Frustrating spins 1/2 on a ring of 3 diamonds

All 9 sites have spin s = 1/2. H = Σ J Sᵢ·Sⱼ over 15 bonds:
J = 2 on 1–3, 1–8, 1–9, 3–4, 4–5, 4–6, 5–7, 6–7, 7–8, 7–9
J = 1 on 2–3
J = x on 1–2, 2–4, 5–6, 8–9
As x rises from 0, bound the first point x* at which the ground state's total spin changes.

Bounds are rounded outwards (lower ones down, upper ones up), and the intercepts and slopes of the states' lines are rounded up. Percentages come from the printed bounds.

Write H = A + xB. For x ≤ 0, Lieb–Mattis applies to the sublattices {1,2,4,7} and {3,5,6,8,9}, of spins 4×1/2 = 2 and 5×1/2 = 5/2, so S = 1/2. Let E be the lowest energy with S = 1/2, and F that of the other 4 sectors. Certified diagonalization (<0.1 s) gives, at x = 0:
S | multiplets | energy ≥ | slope ⟨B⟩ ≤
1/2 | 42 | −8.188 | 0.934
3/2 | 48 | −7.604 | 0.398
5/2 | 27 | −4.736 | 0.723
7/2 | 8 | −0.328 | 0.928
The one sector left out has energy ≥ 5.249.

Split B into solvable pieces, with S(…) summing spins:
  S₂·S(1,4) ≥ −(1/2)×(1 + 1) = −1
  S₅·S₆ ≥ −(1/2)×(1/2 + 1) = −0.75; likewise S₈·S₉
So B ≥ −1 − 2×0.75 = −2.5. By Weyl, F ≥ −7.604 − 2.5x while E's state at x = 0 gives E ≤ −8.187 + 0.934x, so x* ≥ 0.583/3.434 ≥ 0.169.

E and F are concave, so they lie above their chords and below their states' lines ⟨A⟩ + x⟨B⟩. The spin holds while one of E's lines is under F's chords, and has changed once one of F's lines is under E's chords. A coarse scan first finds the spin changed at x = 1, so start there.
x = 1: E ≥ −7.274 with line −8.156 + 0.883x, and F ≥ −7.403 (S = 3/2) with line −7.416 + 0.015x.
  −8.156 + 0.883x minus F's chord is −0.552 at 0 and 0.13 at 1, so x* ≥ 1×0.552/0.682 ≥ 0.809.
  −7.416 + 0.015x minus E's chord is 0.772 at 0 and −0.127 at 1, so x* ≤ 1×0.772/0.899 ≤ 0.859.
x = 0.83: E ≥ −7.426 with line −8.169 + 0.897x, and F ≥ −7.41 (S = 3/2) with line −7.47 + 0.074x.
  [0, 0.83] is safe: at worst, at 0.83, −7.424 < −7.410.
  −8.169 + 0.897x minus F's chord is −0.01449 at 0.83 and 0.131 at 1, so x* ≥ 0.83 + 0.17×0.01449/0.14549 ≥ 0.8469.
  −7.47 + 0.074x minus E's chord is 0.01742 at 0.83 and −0.122 at 1, so x* ≤ 0.83 + 0.17×0.01742/0.13942 ≤ 0.8513.
x = 0.853: E ≥ −7.4047 with line −8.1681 + 0.8951x, and F ≥ −7.4079 (S = 3/2) with line −7.4632 + 0.0649x.
  −8.1681 + 0.8951x minus F's chord is −0.015167 at 0.83 and 0.0033203 at 0.853, so x* ≥ 0.83 + 0.023×0.015167/0.0184873 ≥ 0.8488.
  −7.4632 + 0.0649x minus E's chord is 0.016667 at 0.83 and −0.0031403 at 0.853, so x* ≤ 0.83 + 0.023×0.016667/0.0198073 ≤ 0.8494.

So 0.8488 ≤ x* ≤ 0.8494. The width is 0.071% of the lower end, and Weyl's bound reached 20% of that end. To first order in x, S = 3/2 would cross at (−7.604 + 8.188)/(0.934 − 0.398) ≈ 1.09. Classical spins start to cant near 0.400. Further diagonalization finds a ground state with S = 3/2 at x = 0.852, 1, 1.5 and 2; S = 1/2 at x = 3, 5 and 10.